Density-matrix bounds for the cyanomethyl cation (H₂CCN⁺) as C1–C2–N bends, (6e, 6o)

The model geometry is planar C2v, with these bond lengths in Å: C1–C2 1.37; C2–N 1.18; C1–H1, C1–H2 1.10. Angles: C1–C2–N 180°, H1–C1–C2 120°. From there the angle C1–C2–N is set to θ = 90°, 105°, 120°, 135°, 150°, 165° and 180°, the two arms turning rigidly in the molecular plane, so that the dihedral H1–C1–C2–N is 0°. At each point H is the Coulomb Hamiltonian of 6 electrons in the 6 natural orbitals of a ¹A′ CASSCF/cc-pVDZ solution, with 7 inner orbitals (7 a′) kept full. This finite model is defined by its integrals in double precision, and its lower bounds say nothing about the continuum.

Orbitals at 165° (Cs labels; main atomic weights):
1 (a′): on N; N 2s 63%, N 2p 33%
2 (a′): in-plane π(C2–N); N 2p 54%, C2 2p 43%
3 (a″): π(C1–C2, C2–N); C2 2p 51%, N 2p 34%
4 (a″): mixed π; N 2p 60%, C1 2p 24%
5 (a′): in-plane π*(C2–N); C2 2p 50%, N 2p 45%
6 (a″): π*(C1–C2); C1 2p 48%, C2 2p 30%, non-valence 16%

E(θ) is H's lowest singlet eigenvalue, in millihartree (mEh) from −130.944 hartree. The correlation energy will mean its depth below the restricted Hartree–Fock solution of H that is reached from Φ, the closed-shell determinant of these orbitals with most weight in that state. How do the lower bounds hold up along this path, and do MP2 or coupled cluster fall below them?

Energy bounds are rounded outwards (lower ones down, upper ones up), and MP2, CCSD and CCSD(T) energies towards E. The bounds' gaps, and the percentages that follow, come from the printed numbers.

⟨H⟩ is linear in the one- and two-electron density matrices (the moments), so its minimum under conditions that every state obeys is a lower bound, here certified in interval arithmetic. The minimizing moments are called the optimum. With annihilators a, occupations n = a†a and their total N, ⟨B†B⟩ ≥ 0 for any linear combination B of monomials aa (D), a†a† (Q) or a†a (G). For aaa (T1) or a†aa (T2), the three-electron terms cancel in ⟨B†B + BB†⟩ ≥ 0. The moments are spin-invariant, and obey the sum rules ⟨X(N − 6)⟩ = ⟨XS_z⟩ = 0 for X = 1 or a†a.

Full CI gives the trial state Ψ (¹A′), which is numerically exact, so the gaps below are the lower bounds' own slack.
θ | natural occupations | weight of Φ | correlation energy | E ≤
90° | 1.98 1.92 1.89 0.11 0.08 0.01 | 0.90 | 111 | −8.331
105° | 1.99 1.92 1.87 0.13 0.08 0.01 | 0.89 | 120 | −47.012
120° | 1.99 1.92 1.88 0.12 0.09 0.01 | 0.90 | 118 | −73.553
135° | 1.99 1.92 1.90 0.10 0.09 0.00 | 0.90 | 113 | −90.461
150° | 1.99 1.92 1.90 0.10 0.09 0.01 | 0.91 | 107 | −100.279
165° | 1.98 1.93 1.90 0.10 0.08 0.01 | 0.91 | 103 | −105.539
180° | 1.98 1.93 1.90 0.10 0.07 0.01 | 0.91 | 102 | −107.098

Lower bounds, with each gap as a share of the correlation energy:
θ | DQ | DQG | DQG+T1 | DQG+T1+T2
90° | −305 (267%) | −25.05 (15%) | −13.96 (5.1%) | −9.541 (1.1%)
105° | −351 (253%) | −62.36 (13%) | −52.98 (5.0%) | −48.398 (1.2%)
120° | −376 (256%) | −87.78 (12%) | −79.55 (5.1%) | −75.032 (1.3%)
135° | −388 (263%) | −103.78 (12%) | −96.54 (5.4%) | −91.933 (1.3%)
150° | −506 (379%) | −113.03 (12%) | −105.83 (5.2%) | −101.596 (1.2%)
165° | −588 (468%) | −116.85 (11%) | −110.85 (5.2%) | −106.706 (1.1%)
180° | −610 (493%) | −117.41 (10%) | −112.26 (5.1%) | −108.192 (1.1%)
mean seconds | 0.03 | 0.06 | 0.1 | 0.5

Next is the DQG optimum, uncertified. An eigenvalue is the least value of a condition's mean square over B with coefficients of norm 1 (– if above −10⁻⁵).
θ | DQG gap | largest difference from Ψ's occupations | T1 eigenvalue | T2 eigenvalue | gap closed by T1
90° | 16.719 | 0.014 | −0.015 | −0.022 | 66%
105° | 15.348 | 0.013 | −0.011 | −0.016 | 61%
120° | 14.227 | 0.012 | −0.0098 | −0.014 | 58%
135° | 13.319 | 0.011 | −0.0077 | −0.012 | 54%
150° | 12.751 | 0.014 | −0.013 | −0.019 | 56%
165° | 11.311 | 0.015 | −0.012 | −0.019 | 53%
180° | 10.312 | 0.017 | −0.012 | −0.019 | 50%

At 90°, where the DQG gap is largest in mEh, Ψ has the leading weights |222000⟩ 0.902, |220200⟩ 0.036, |211110⟩ 0.024 (digits are occupations of that point's natural orbitals, in order). The DQG optimum violates T2, for example on orbitals 2 [π(C1–C2, C2–N)], 4 [in-plane π*(C2–N)] and 5 [π*(C2–N)]. Take B₁ = a†₄↓a₅↑a₂↓ and B₂ = a†₄↑a₅↑a₂↑ (braces are anticommutators).
rounded mean of | Ψ | DQG
{B₁†, B₁} = n₂↓(1−n₄↓)n₅↑ + (1−n₂↓)n₄↓(1−n₅↑) = n₄↓ − n₂↓n₄↓ + n₂↓n₅↑ − n₄↓n₅↑ | 0.012 | 0.003
{B₂†, B₂} = n₂↑(1−n₄↑)n₅↑ + (1−n₂↑)n₄↑(1−n₅↑) | 0.009 | −0.001
{B₁†, B₂} = −[n₅↑ + (1−n₅↑)]a†₂↓a†₄↑a₄↓a₂↑ = −a†₂↓a†₄↑a₄↓a₂↑ | −0.005 | −0.007
The last column's −0.001 for B₂ is already impossible, and the cross term makes it worse. For B = B₁ + B₂, ⟨B†B + BB†⟩ = 0.003 − 0.001 − 2×0.007 = −0.012, against 0.011 in Ψ. Alone, this 2×2 block gives E ≥ −24.55, closing 3.0% of the gap.

That optimum also violates T1, for example on orbitals 1 [σ(C1–C2, C2–N)], 3 [in-plane π(C2–N)] and 4 [in-plane π*(C2–N)]. Take B₁ = a₃↓a₃↑a₁↑ and B₂ = a₄↓a₄↑a₁↑.
rounded mean of | Ψ | DQG
{B₁†, B₁} = n₁↑n₃↑n₃↓ + (1−n₁↑)(1−n₃↑)(1−n₃↓) = 1 − n₁↑ − n₃↑ − n₃↓ + n₁↑n₃↑ + n₁↑n₃↓ + n₃↑n₃↓ | 0.9245 | 0.9327
{B₂†, B₂} = n₁↑n₄↑n₄↓ + (1−n₁↑)(1−n₄↑)(1−n₄↓) | 0.0426 | 0.0392
{B₁†, B₂} = [n₁↑ + (1−n₁↑)]a†₃↑a†₃↓a₄↓a₄↑ = a†₃↑a†₃↓a₄↓a₄↑ | −0.1868 | −0.2002
In the last column the cross term's size exceeds the Cauchy–Schwarz limit √(0.9327×0.0392) = 0.1912. For B = B₁ + 4B₂, ⟨B†B + BB†⟩ = 0.9327 + 16×0.0392 − 8×0.2002 = −0.0417, against 0.1117 in Ψ. Alone, this 2×2 block gives E ≥ −24.96, closing 0.5% of the gap.

At 165°, Ψ has the leading weights |222000⟩ 0.908, |220200⟩ 0.029, |211110⟩ 0.023. The DQG optimum violates T2, for example on orbitals 2 [in-plane π(C2–N)], 3 [π(C1–C2, C2–N)] and 5 [in-plane π*(C2–N)]. Take B₁ = a†₃↓a₃↑a₂↑ and B₂ = a†₅↓a₅↑a₂↑.
rounded mean of | Ψ | DQG
{B₁†, B₁} = n₂↑n₃↑(1−n₃↓) + (1−n₂↑)(1−n₃↑)n₃↓ = n₃↓ + n₂↑n₃↑ − n₂↑n₃↓ − n₃↑n₃↓ | 0.007 | 0.001
{B₂†, B₂} = n₂↑n₅↑(1−n₅↓) + (1−n₂↑)(1−n₅↑)n₅↓ | 0.002 | −0.001
{B₁†, B₂} = [n₂↑ + (1−n₂↑)]a†₃↑a†₅↓a₅↑a₃↓ = a†₃↑a†₅↓a₅↑a₃↓ | 0.004 | 0.008
The last column's −0.001 for B₂ is already impossible, and the cross term makes it worse. For B = B₁ − B₂, ⟨B†B + BB†⟩ = 0.001 − 0.001 − 2×0.008 = −0.016, against 0.001 in Ψ. Alone, this 2×2 block gives E ≥ −116.02, closing 7.3% of the gap.

That optimum also violates T1, for example on orbitals 2 [in-plane π(C2–N)], 3 [π(C1–C2, C2–N)] and 5 [in-plane π*(C2–N)]. Take B₁ = a₅↓a₃↑a₂↑ and B₂ = a₅↑a₃↓a₂↑.
rounded mean of | Ψ | DQG
{B₁†, B₁} = n₂↑n₃↑n₅↓ + (1−n₂↑)(1−n₃↑)(1−n₅↓) = 1 − n₂↑ − n₃↑ − n₅↓ + n₂↑n₃↑ + n₂↑n₅↓ + n₃↑n₅↓ | 0.010 | 0.007
{B₂†, B₂} = n₂↑n₃↓n₅↑ + (1−n₂↑)(1−n₃↓)(1−n₅↑) | 0.003 | 0.001
{B₁†, B₂} = [n₂↑ + (1−n₂↑)]a†₃↑a†₅↓a₅↑a₃↓ = a†₃↑a†₅↓a₅↑a₃↓ | 0.004 | 0.008
In the last column the cross term's size exceeds the Cauchy–Schwarz limit √(0.007×0.001) = 0.003. For B = B₁ − B₂, ⟨B†B + BB†⟩ = 0.007 + 0.001 − 2×0.008 = −0.008, against 0.005 in Ψ. Alone, this 2×2 block gives E ≥ −116.68, closing 1.5% of the gap.

At 180°, Ψ has the leading weights |222000⟩ 0.909, |220200⟩ 0.030, |211110⟩ 0.023. The DQG optimum violates T2, for example on orbitals 2 [in-plane π(C2–N)], 3 [π(C1–C2, C2–N)] and 5 [in-plane π*(C2–N)]. Take B₁ = a†₃↓a₃↑a₂↑ and B₂ = a†₅↓a₅↑a₂↑.
rounded mean of | Ψ | DQG
{B₁†, B₁} = n₂↑n₃↑(1−n₃↓) + (1−n₂↑)(1−n₃↑)n₃↓ = n₃↓ + n₂↑n₃↑ − n₂↑n₃↓ − n₃↑n₃↓ | 0.008 | 0.000
{B₂†, B₂} = n₂↑n₅↑(1−n₅↓) + (1−n₂↑)(1−n₅↑)n₅↓ | 0.002 | −0.001
{B₁†, B₂} = [n₂↑ + (1−n₂↑)]a†₃↑a†₅↓a₅↑a₃↓ = a†₃↑a†₅↓a₅↑a₃↓ | 0.003 | 0.009
The last column's −0.001 for B₂ is already impossible, and the cross term makes it worse. For B = B₁ − B₂, ⟨B†B + BB†⟩ = 0.000 − 0.001 − 2×0.009 = −0.019, against 0.004 in Ψ. Alone, this 2×2 block, the better of two tried, gives E ≥ −116.52, closing 8.6% of the gap.

MP2, CCSD (iterated from the CISD amplitudes) and CCSD(T) are floating-point values for the same H, on the restricted Hartree–Fock solution that Φ relaxes to.
θ | HOMO–LUMO gap (hartree) | MP2 | CCSD | CCSD(T)
90° | 0.63 | 16.1 | −5.5 | −7.17
105° | 0.63 | −24.5 | −44.4 | −45.57
120° | 0.64 | −52.1 | −71.0 | −72.07
135° | 0.65 | −69.0 | −87.8 | −89.03
150° | 0.54 | −78.5 | −97.1 | −98.95
165° | 0.52 | −83.6 | −102.1 | −104.22
180° | 0.52 | −85.1 | −103.6 | −105.78
All the values shown lie above the upper bounds, and so above E.

One point's lower bound and another's upper bound enclose E(90°) − E(180°), which the trial energies put at 98.767.
conditions | at least | at most | width over that
DQG | −25.05 − (−107.098) = 82.048 | −8.331 − (−117.41) = 109.079 | 27%
DQG+T1 | −13.96 − (−107.098) = 93.138 | −8.331 − (−112.26) = 103.929 | 11%
DQG+T1+T2 | −9.541 − (−107.098) = 97.557 | −8.331 − (−108.192) = 99.861 | 2.3%
DQG+T1+T2 proves that 180° is the lowest of these points in this orbital space, whereas DQG+T1 cannot rule out 165°.